Two bosons on a ring with a lattice of four wells

Two bosons (ħ = m = 1) move in the continuum on a ring of circumference 12, with −6 ≤ x ≤ 6, in the potential v(x) = −2 cos(πx/1.5). They have the Gaussian repulsion w(r) = 0.5 exp(−4r²) along the chord r = (12/π)|sin(πΔx/12)|. E is the lowest level without flux. What does a flux Φ of half a quantum do?

Bounds, including those on one-particle levels, are rounded outwards (lower ones down, upper ones up). Gaps come from the printed numbers.

The lowest one-particle levels are:
Φ | orbital | free wavenumber | energy to first order in v | certified at least
0 | 1 | 0 | 0 + 0 | −0.714
0 | 2, 3 | ±(1/6)π | 0.137 + 0 ± 0 | −0.676, −0.676
0 | 4, 5 | ±(1/3)π | 0.548 + 0 ± 1.000 | −0.634, 1.269
½ | 1, 2 | ±(1/12)π | 0.034 + 0 ± 0 | −0.704, −0.704
Dropping w gives E ≥ −2 × 0.714 = −1.428.

A preliminary trial state gives E ≤ −1.41. Bazley's inequality w ≥ P[P(w + c)⁻¹P]⁻¹P − c holds for any projection P and shift c > 0. If P keeps the orbital products with energy under the cutoff −1.41 + c, all others stay at or above −1.41, and a finite matrix gives the bound. For the orbitals (1,1) alone, ⟨w⟩ ≈ 0.057 would become 1/40.61 − 0.02 ≈ 0.005 at c = 0.02. The cutoff −1.39 keeps one state and gives −1.424.

Rayleigh–Ritz gives upper bounds, and gaps are relative to w's effect, 0.0168.
c | cutoff | states | lower | upper | gap | time
0.02 | −1.39 | 1 | −1.424 | −1.370 | 321% | 30 ms
0.05 | −1.36 | 3 | −1.419 | −1.370 | 292% | 30 ms
1.5 | 0.09 | 10 | −1.41150 | −1.41114 | 2.1% | 20 ms
3 | 1.59 | 26 | −1.41133 | −1.41114 | 1.1% | 20 ms
10 | 8.59 | 106 | −1.411241 | −1.411224 | 0.10% | 30 ms
At the fixed cutoff 1.59, c = 0.15 gives −1.41336, c = 1.5 gives −1.41150, c = 3 gives −1.41133 and c = 3.3 gives only the omitted states' 1.59 − 3.3 = −1.71. Altogether −1.411241 ≤ E ≤ −1.411224.

The same method encloses the other state.
state | bound without w | main orbitals and weight | lower | upper | minus E
lowest level at Φ = ½ | −1.408 | degenerate | −1.392954 | −1.392943 | [0.018270, 0.018298]
The flux raises the ground state by between 0.018270 and 0.018298.

Other repulsions give:
w | ground state at Φ = 0 | at Φ = ½ | shift
0.05 exp(−4r²) | [−1.42320, −1.42319] | [−1.40181, −1.40180] | [0.02138, 0.02140]
0.125 exp(−4r²) | [−1.41870, −1.41869] | [−1.39810, −1.39809] | [0.02059, 0.02061]
0.25 exp(−4r²) | [−1.41468, −1.41467] | [−1.39519, −1.39518] | [0.01948, 0.01950]
0.75 exp(−4r²) | [−1.40973, −1.40972] | [−1.39201, −1.39200] | [0.01771, 0.01773]